A correlation in the three-level solid-on-solid model on the prismatic pentagonal lattice

The infinite prismatic pentagonal lattice has sites A, B and C in each cell (x,y). The bonds are A–B, A–B(−1,0), A–C(0,−1), B–C, C–C(1,0) and their translates, where a bare letter means cell 0. Each site has a height h = 0 to 2, with steps gᵢⱼ = |hᵢ − hⱼ|, and eᵢ is 1 at either wall (h = 0 or 2) and 0 between them. The Boltzmann weight has a factor (1/2)^gᵢⱼ for each bond and (2/3)^eᵢ for each site. Bound ⟨gᵢⱼ⟩ on sites B and C, averaged over the lattice's symmetries, in any periodic Gibbs state.

Bounds are rounded outwards (lower ones down, upper ones up), and the gaps between them come from the printed numbers.

Averaging over lattice symmetries and reflecting the heights keeps a state Gibbs. In a Gibbs state any finite set of free sites has Boltzmann probabilities given its boundary (the Dobrushin–Lanford–Ruelle equations), but the boundary's distribution is unknown. So any quantity's average lies between its least and greatest conditional mean, and terms that average to zero by symmetry may be added to it first. The tables give these conditional means, with one boundary state for each distinct row of means, and in each ⟨X⟩ is the wanted average.

Let site 0 = A be free, with the boundary 1 = B, 2 = B(−1,0), 3 = C(0,−1). Take X = g₀₃, Y = e₀ and V = (e₁ + e₂)/2. By symmetry ⟨Y⟩ = ⟨V⟩.
boundary | odds 0:1:2 | X | Y | V | X + (1/6)(Y − V) | X + (5/6)(Y − V)
000 | 64:12:1 | 2/11 | 65/77 | 1 | 12/77 | 0.052
001 | 16:12:1 | 17/29 | 17/29 | 1 | 0.517 | 0.241
002 | 4:3:1 | 11/8 | 5/8 | 1 | 1.313 | 1.063
010 | 16:12:1 | 14/29 | 17/29 | 1/2 | 0.497 | 0.555
011 | 4:12:1 | 5/17 | 5/17 | 1/2 | 0.260 | 0.123
012 | 1:3:1 | 1 | 2/5 | 1/2 | 0.983 | 0.917
020 | 4:3:1 | 5/8 | 5/8 | 1 | 0.563 | 0.313
021 | 1:3:1 | 2/5 | 2/5 | 1 | 0.300 | −0.100
110 | 4:12:1 | 14/17 | 5/17 | 0 | 0.873 | 109/102
111 | 1:12:1 | 1/7 | 1/7 | 0 | 0.167 | 0.262
X + (1/6)(Y − V) is least at 000, so ⟨X⟩ ≥ 12/77. X + (5/6)(Y − V) is greatest at 110, so ⟨X⟩ ≤ 109/102.

Let sites 0 = C(0,−1) and 1 = A be free, with the boundary 2 = B(0,−1), 3 = C(1,−1), 4 = C(−1,−1), 5 = B, 6 = B(−1,0). Take X = g₀₁, Y = e₁ and V = (e₅ + e₆)/2. By symmetry ⟨Y⟩ = ⟨V⟩.
boundary | X | Y | V | X + (1/9)(Y − V) | X + (3/4)(Y − V)
00000 | 337/1414 | 1147/1414 | 1 | 461/2121 | 0.097
00001 | 259/571 | 304/571 | 1/2 | 0.457 | 0.478
00002 | 373/640 | 373/640 | 1 | 0.536 | 0.270
00011 | 0.665 | 0.259 | 0 | 0.694 | 0.859
00012 | 14/17 | 0.378 | 1/2 | 0.810 | 0.732
00022 | 3238/2821 | 1753/2821 | 1 | 1.106 | 2437/2821
00100 | 169/490 | 367/490 | 1 | 0.317 | 0.157
00101 | 91/223 | 100/223 | 1/2 | 0.402 | 0.369
00102 | 133/256 | 133/256 | 1 | 0.466 | 0.159
00111 | 286/625 | 133/625 | 0 | 0.481 | 0.617
00112 | 454/757 | 265/757 | 1/2 | 0.583 | 0.487
00122 | 0.8763 | 0.6171 | 1 | 0.834 | 0.589
00200 | 101/257 | 191/257 | 1 | 0.364 | 0.200
00201 | 53/119 | 53/119 | 1/2 | 0.439 | 0.404
00202 | 37/70 | 37/70 | 1 | 0.476 | 0.175
00211 | 82/169 | 37/169 | 0 | 0.510 | 0.649
00212 | 124/211 | 79/211 | 1/2 | 0.574 | 0.493
00222 | 292/379 | 247/379 | 1 | 0.732 | 0.509
01100 | 127/259 | 172/259 | 1 | 0.453 | 0.238
01101 | 49/136 | 49/136 | 1/2 | 0.345 | 0.256
01102 | 73/160 | 73/160 | 1 | 0.396 | 0.048
01111 | 118/421 | 73/421 | 0 | 0.300 | 0.410
01112 | 214/517 | 169/517 | 1/2 | 0.395 | 0.284
01122 | 598/901 | 553/901 | 1 | 0.621 | 0.374
01200 | 160/283 | 187/283 | 1 | 0.528 | 0.311
01201 | 64/151 | 55/151 | 1/2 | 0.409 | 0.322
01202 | 11/23 | 11/23 | 1 | 0.420 | 0.087
01211 | 20/59 | 11/59 | 0 | 0.360 | 0.479
11100 | 466/805 | 493/805 | 1 | 0.536 | 0.288
11101 | 154/457 | 145/457 | 1/2 | 0.317 | 0.200
11102 | 29/68 | 29/68 | 1 | 0.363 | −0.004
11111 | 38/185 | 29/185 | 0 | 0.223 | 0.323
X + (1/9)(Y − V) is least at 00000, so ⟨X⟩ ≥ 461/2121. X + (3/4)(Y − V) is greatest at 00022, so ⟨X⟩ ≤ 2437/2821.

Using every such identity gives a linear program for the boundary states' probabilities. Each row below adds one set of free sites, which replaces any that it contains. Gaps are relative to |⟨gᵢⱼ⟩ − 8/9|, the distance from random states, which is 0.567 at the last row's midpoint.
region added | unknowns | ⟨gᵢⱼ⟩ ≥ | ⟨gᵢⱼ⟩ ≤ | gap | time
each single site | 30 | 0.161 | 0.429 | 47% | 0.01 s
B(−1,0), A | 45 | 0.265 | 0.372 | 19% | 0.01 s
C(0,−1), A | 95 | 0.280 | 0.363 | 15% | 0.02 s
C, C(1,0) | 211 | 0.281 | 0.346 | 11% | 0.04 s
A, B, A(1,0) | 256 | 0.296 | 0.334 | 6.7% | 0.06 s
B(0,−1), C(0,−1), A | 302 | 0.298 | 0.331 | 5.8% | 0.07 s
C(0,−1), A, B, A(1,0) | 597 | 0.311 | 0.329 | 3.2% | 0.6 s
C(0,−1), C(1,−1), A, B, A(1,0) | 690 | 0.314 | 0.329 | 2.6% | 1 s

In row 6, the range is [0.217, 0.834] from one region and its own symmetries alone, [0.255, 0.404] with identities between single sites and [0.296, 0.335] with those between pairs. The largest shifts, in total variation, that each neighbour alone can cause in a site's distribution sum to as much as 4×66/161 ≈ 1.64, so Dobrushin's criterion does not apply. With the weight (1/2)^(gᵢⱼ) changed to w^(gᵢⱼ), row 6 gives [0.016, 0.350] at w = 1/5, [0.093, 0.140] at w = 1/3, [0.512, 0.544] at w = 2/3 and [0.652, 0.668] at w = 4/5.